Bounds on ground-state correlations in the Hubbard model on a branched chain with three sites per cell at n = 1

Spin-½ electrons move on an infinite one-dimensional lattice with sites A, B and C in each cell. Each cell's bonds, with the far end's cell offset in brackets, are of two types:
  α: A–C, B–C
  β: C–C(1)
Coordination numbers are 1 for A and B, and 4 for C.

  H = −Σ_bonds t T_ij + Σ_sites (U/2) q_i²,

with T_ij = Σ_σ (c†_iσ c_jσ + h.c.) and q_i = n_i − 1. Here t = 1 and U = 5. There is n = 1 electron per site, and e is the ground-state energy per site. What can be proved about ⟨q(A0)²⟩ and ⟨T(A0,C0)⟩ and about other local means, in any ground state averaged over the translations and point symmetries of H? Sites are named by position, so B1 is site B of cell 1.

Bounds and proved ranges are rounded outwards (lower ends down, upper ends up), and a tiny safety margin can shift even round values. Percentages and ratios come from the printed numbers.

Averaging also over spin rotations and the particle–hole symmetry changes none of the means bounded here. The state's expectation values (moments) have the given density, and obey four more kinds of constraint. Minimizing and maximizing a mean over all symmetric moments that do so is a semidefinite program, whose dual certifies the range.

Positivity: ⟨O†O⟩ ≥ 0 for every O on one bond, and for all linear combinations of the following. Operators are taken from windows: those of radius 0 to 3, counted in bonds, around the sites C0 C1 hold 2, 8, 14 and 20 sites. The largest supplies c_i; b_i. That of radius 2 supplies S_i; {n_i, n_i²}; c_i c_i; c†_i c_j; c_i c_j; q_i c_j; S_i c_j; c†_i c_j c_j; S_i S_j. Here a pair i, j is a bond; b_iσ = (2n_i,−σ − 1)c_iσ; S is the spin. Adjoints and all spin components are included. Positivity is also imposed for all O on the sites A0 B0 C0 C1. These involve 834 moments and give e ≥ −0.4458.

Energy: a ground state lies below every trial state. Uncorrelated sites, filled at random so as to minimize just the on-site terms, have energy 0. A Hartree–Fock state in a doubled cell (local spins up to 0.46, hardly any net spin) gives e ≤ −0.3695. Matrix-product states of bond dimension 16, 40 and 100 give e ≤ −0.4323, −0.4339 and −0.4341. So the moments' energy is held below −0.4341.

Stationarity: ⟨[H, O]⟩ = 0 for every number-conserving O. A search among O of low degree gave 24 independent equations with no new moments, raising the bound to −0.4450. Examples follow. We write P_ij = c†_i↑ c†_i↓ c_j↓ c_j↑ + h.c., X_ij = Σ_σ (c†_iσ c_jσ + h.c.)(n_i,−σ − ½), Y_ij = Σ_σ (c†_iσ c_jσ + h.c.)(n_i,−σ − n_j,−σ)², S_ij = ½ c†_i σ c_j + h.c. (σ being the Pauli matrices) and R_kij = c†_k↑ c†_k↓ (c_i↓ c_j↑ + c_j↓ c_i↑) + h.c.
O = Σ_σ (n_i,−σ − ½) c†_iσ c_jσ − h.c., with i = A0, j = C0, gives after merging equivalent terms
  −1 + 2⟨q(A0)²⟩ + ⟨X(A0,B0)⟩ − ⟨q(A0) q(C0)⟩ + 4⟨S(A0)·S(C0)⟩ + 2⟨P(A0,C0)⟩ + 2.5⟨Y(A0,C0)⟩ + 2⟨X(A0,C1)⟩ = 0.
From the best trial state's unrounded means these terms are about −1.00, 0.17, 0.08, 0.07, −1.40, 0.13, 1.90 and 0.05, which cancel to two decimals. Without stationarity, the moments found at the lowest and highest ⟨q(A0)²⟩ make it −0.46 and 0.44.
O = Σ_σ (n_i,−σ − ½) c†_iσ c_jσ − h.c., with i = C0, j = A0, gives after merging equivalent terms
  −1 + 2⟨q(C0)²⟩ − ⟨q(A0) q(C0)⟩ + 4⟨S(A0)·S(C0)⟩ + 2⟨P(A0,C0)⟩ + 2.5⟨Y(A0,C0)⟩ − 0.5⟨q(C0) T(A0,B0)⟩ + 2⟨S(C0)·S(A0,B0)⟩ + ⟨R(C0,A0,B0)⟩ − ⟨q(C0) T(A0,C1)⟩ + 4⟨S(C0)·S(A0,C1)⟩ + 2⟨R(C0,A0,C1)⟩ = 0.
From the best trial state's unrounded means these terms are about −1.00, 0.43, 0.07, −1.40, 0.13, 1.90, 0.07, −0.25, 0.13, 0.10, −0.38 and 0.20, which cancel to two decimals. Without stationarity, the moments found at the lowest and highest ⟨q(A0)²⟩ make it −0.40 and 0.27.
O = Σ_σ (n_i,−σ − ½) c†_iσ c_jσ − h.c., with i = C2, j = C1, gives after merging equivalent terms
  −1 + 2⟨q(C1)²⟩ + 2⟨X(C2,A1)⟩ − ⟨q(C1) q(C2)⟩ + 4⟨S(C1)·S(C2)⟩ + 2⟨P(C1,C2)⟩ + 2.5⟨Y(C1,C2)⟩ + ⟨X(C0,C2)⟩ − ⟨q(C2) T(C1,A2)⟩ + 4⟨S(C2)·S(C1,A2)⟩ + 2⟨R(C2,C1,A2)⟩ − 0.5⟨q(C2) T(C1,C3)⟩ + 2⟨S(C2)·S(C1,C3)⟩ + ⟨R(C2,C1,C3)⟩ = 0.
From the best trial state's unrounded means these terms are about −1.00000, 0.43026, 0.08724, 0.03258, −0.49380, 0.06516, 0.98513, 0.01765, 0.09897, −0.38200, 0.19794, 0.03198, −0.13550 and 0.06395, with sum −0.00044. Without stationarity, the moments found at the lowest and highest ⟨q(A0)²⟩ make it −0.06 and −0.04.

Stability: the state is a ground state of H − μN for some chemical potential μ, so ⟨O†[H − μN, O]⟩ ≥ 0. This is imposed for linear combinations of one-site operators from the window of radius 2. Particle–hole symmetry allows μ = 0, so they may add or remove particles. For Hermitian O it is the sum rule ⟨[O, [H, O]]⟩ ≥ 0:
  O = q(A0) gives ⟨T(A0,C0)⟩ ≥ 0.

The table has the proved ranges as constraints are added, and then as some are weakened again.
constraints | ⟨q(A0)²⟩ | ⟨T(A0,C0)⟩ | seconds
single bonds and energy | 0.0007 to 0.6100 | 0.098 to 2.000 | <0.1
positivity and energy | 0.0533 to 0.1172 | 0.683 to 0.987 | 4
+ stationarity | 0.0718 to 0.0912 | 0.758 to 0.898 | 4
+ stability | 0.0718 to 0.0911 | 0.758 to 0.897 | 4
all four, with the mean-field ceiling −0.3695 | 0.0477 to 0.1272 | 0.512 to 0.959 | 5
no energy ceiling | 0.0001 to 0.1378 | 0.001 to 0.981 | 5
no energy ceiling and no stability | 0.0000 to 1.0000 | −1.142 to 1.142 | 4
For ⟨q(A0)²⟩, stationarity narrows the range by 70%. With no ceiling it is 7.1 times as wide, and there stability cuts 86% of the range. For ⟨T(A0,C0)⟩, stationarity narrows the range by 54%. With no ceiling it is 7.1 times as wide, and there stability cuts 57% of the range.

With all constraints, the proved ranges are these, beside uncertified values.
mean | bonds apart | proved range | best trial state | mean field
⟨q(A0)²⟩ | 0 | 0.0718 to 0.0911 | 0.0841 | 0.0706
⟨q(C0)²⟩ | 0 | 0.202 to 0.243 | 0.215 | 0.234
⟨T(A0,C0)⟩ | 1 | 0.758 to 0.897 | 0.860 | 0.709
⟨T(C0,C1)⟩ | 1 | 0.466 to 0.710 | 0.541 | 0.627
⟨S(A0)·S(C0)⟩ | 1 | −0.377 to −0.287 | −0.351 | −0.216
⟨S(C0)·S(C1)⟩ | 1 | −0.231 to −0.045 | −0.123 | −0.170
⟨S(A0)·S(B0)⟩ | 2 | 0.056 to 0.216 | 0.210 | 0.215
⟨S(C0)·S(C2)⟩ | 2 | −0.185 to 0.225 | 0.039 | 0.133
⟨S(A0)·S(C1)⟩ | 2 | −0.041 to 0.181 | 0.115 | 0.170
⟨q(A0) q(C0)⟩ | 1 | −0.072 to −0.056 | −0.067 | −0.063
⟨q(C0) q(C1)⟩ | 1 | −0.067 to −0.014 | −0.033 | −0.049
⟨q(C0) q(C2)⟩ | 2 | −0.040 to 0.039 | −0.001 | −0.001
⟨q(A0) q(C1)⟩ | 2 | −0.011 to 0.006 | −0.003 | −0.002
⟨q(A0) q(B0)⟩ | 2 | −0.012 to 0.001 | −0.007 | −0.003
⟨P(A0,C0)⟩ | 1 | 0.056 to 0.071 | 0.067 | 0.063
⟨P(C0,C1)⟩ | 1 | 0.016 to 0.060 | 0.033 | 0.049

The sign of the spin correlation is antiferromagnetic for ⟨S(A0)·S(C0)⟩ and ⟨S(C0)·S(C1)⟩, and ferromagnetic for ⟨S(A0)·S(B0)⟩, and left open for ⟨S(C0)·S(C2)⟩ and ⟨S(A0)·S(C1)⟩. The ranges prove, for instance, ⟨q(C0)²⟩ > ⟨q(A0)²⟩, ⟨T(A0,C0)⟩ > ⟨T(C0,C1)⟩ and ⟨S(C0)·S(C1)⟩ > ⟨S(A0)·S(C0)⟩. They exclude the mean-field value of ⟨q(A0)²⟩, ⟨T(A0,C0)⟩ and ⟨S(A0)·S(C0)⟩. The energy itself is known to 2.5% of the 0.4341 gained over the uncorrelated sites: −0.4450 ≤ e ≤ −0.4341.